The π population of C6 in the naphthalene radical anion from density matrices under an energy cap

The naphthalene radical anion, C₁₀H₈⁻, has the SMILES c1ccc2ccccc2c1 when neutral, whose order numbers its heavy atoms. It is held planar, with these (y, z) in Å and their images under y → −y and z → −z: C1 (−0.70, −2.47), C3 (1.40, −1.25), C4 (0.73, 0). Hydrogens lie on the outer bisectors, with C–H = 1.09 Å. Ĥ is the Coulomb Hamiltonian of 7 of its 11 valence π electrons (62 electrons in all are frozen) in 8 orbitals: π₃² π₄² π₅² π₆¹ of Hartree–Fock (ROHF) in 6-31G, and the 4 virtual π combinations closest to the STO-3G space. Its rounded integrals define a finite-basis problem, not the continuum one. Energies are in mEh, with totals counted from E(ROHF) = −383.147 Eh. The spin-averaged Fock levels are π₃ −201, π₄ −148 (18% each on C4 and C9), π₅ −101, π₆ 162, π₇ 397 (19% each on C4 and C9), π₈ 462, π₉ 539 and π₁₀ 679 (20% each on C4 and C9). Percentages are uncertified weights of orbitals on atoms and, below, of vectors in excitations i → a of the ROHF determinant (only the largest are listed).

ψ is the lowest of 582 ²B₂g states (in D₂h), and A is the π population of C6, the number of electrons in its atomic orbital, averaged over its D₂h images. Operators are projected on these states. Atomic orbitals are the valence STO-3G functions, projected on all valence π orbitals, inactive ones included, and Löwdin-orthogonalized. Enclose ⟨A⟩ in ψ by semidefinite programs over the 319 elements of the spin-averaged one- and two-electron density matrices, given the electron number N, the spin S and an upper bound U on the energy. Only the mean of S² is imposed, which is weaker than working in the state of largest S_z. Bounds are rounded outwards. Widths are taken from the printed bounds; other table entries, intermediate steps and diagnostics use unrounded values.

The one-electron matrix of A has the rounded eigenvalues 0 (×4), 0.067, 0.182, 0.25 (×2), and the frozen electrons add 0.501. Filling the unrounded ones from either end with 4 up spins and 3 down spins gives A₋ = 0.5 ≤ A ≤ A₊ = 1.94. Shell by shell, ROHF gives 0.5010 (frozen electrons) + 2×0.0311 (π₃) + 2×0.1574 (π₄) + 2×0.0673 (π₅) + 0.0672 (π₆) ≈ 1.080. Every state has ⟨O†O⟩ ≥ 0 for O ~ aa (D), a†a† (Q) and a†a (G), and ⟨O†O + OO†⟩ ≥ 0 for aaa (T1) and a†aa (T2). For O ~ a†a that keep its spin and spatial symmetry, the eigenstate ψ also obeys 5 Brillouin equations ⟨[Ĥ, O]⟩ = 0 (B) and, being the lowest, stability, ⟨[O†, [Ĥ, O]]⟩ ≥ 0 (St). So ⟨A⟩ lies between the extremes of A over all density matrices that pass these tests and have ⟨Ĥ⟩ ≤ U; no gap is needed. With U = −53.96, from full CI, verified dual solutions give these intervals, whose widths are in units of 0.00358, the distance from ROHF's 1.07977 to the uncertified true 1.08335:
conditions | largest block | seconds | energy ≥ | ⟨A⟩ | width
D and occupations ≤ 2 | 13 | 0.18 | −1194 | [0.55, 1.93] | 390
DQ | 13 | 0.19 | −314 | [0.86, 1.41] | 150
DQG | 18 | 0.35 | −82 | [0.99, 1.19] | 56
DQG + B | 18 | 0.31 | −82 | [1.055, 1.133] | 22
DQG + T1 + T2 | 132 | 6.9 | −61.2 | [1.037, 1.135] | 27
DQG + T1 + T2 + B | 132 | 6.5 | −61.2 | [1.070, 1.103] | 9.2

B removes 61% of the DQG width. It cannot raise the energy bound, since the relaxed set is closed under orbital rotations. T1 and T2 take the distance from that bound to U from 28.04 to 7.24, for which a square-root law predicts a width of 0.2×√(7.24/28.04) ≈ 0.10; it is 0.098. Keeping occupations between 0 and 2, DQG + B gives [1.04, 1.17] without D, [1.047, 1.141] without Q and [0.96, 1.35] without G.

On states of this N and S, with the squares O†O sorted by O's spin, the DQG certificates read, with rounded multipliers, A − 0.99 ⪰ 0.00159(U − Ĥ) + squares, whose mean in ψ includes 41% from singlet G, 23% from triplet G and 20% from singlet D; and 1.19 − A ⪰ 0.00181(U − Ĥ) + squares, whose mean in ψ includes 41% from singlet G, 27% from singlet D and 17% from triplet G. DQG's extreme one-electron density matrices (uncertified) differ most in:
element | of A | at the minimum | in ψ | at the maximum
π₅–π₉ | 0.111 | −0.195 | 0.019 | 0.261
π₃–π₇ | 0.07 | −0.145 | −0.011 | 0.111
π₄–π₈ | 0.063 | −0.130 | −0.004 | 0.062
π₃–π₁₀ | 0.044 | −0.068 | 0.006 | 0.082
The minimum has |⟨[Ĥ, O]⟩| = 230 for the rotation of π₅ into π₉, and a violated doublet T2 condition, led by a†(π₃) a(π₅) a(π₈). The maximum has |⟨[Ĥ, O]⟩| = 250 for the rotation of π₅ into π₉, and a violated doublet T2 condition, led by a†(π₄) a(π₅) a(π₇).

Looser caps give these intervals, beside the extremes over genuine states under the same cap:
cap U | all ²B₂g states (uncertified) | DQG | DQG + B | DQG + B + St
none | – | [0.50, 1.94] | [0.68, 1.70] | [0.82, 1.48]
0 (ROHF) | [0.96, 1.22] | [0.93, 1.27] | [1.03, 1.18] | [1.03, 1.18]
−50.9 (CISD) | [1.052, 1.115] | [0.99, 1.20] | [1.053, 1.136] | [1.053, 1.136]
−53.96 (full CI) | [1.0818, 1.0849] | [0.99, 1.19] | [1.055, 1.133] | [1.055, 1.133]

Under the ROHF cap, DQG + B gives a narrower interval than perfect knowledge of which density matrices belong to states would. With no cap, B and St leave 46% of DQG's interval, and B alone 71%. Every interval contains the ROHF value, 1.0798, so the direction of the correlation shift is not decided.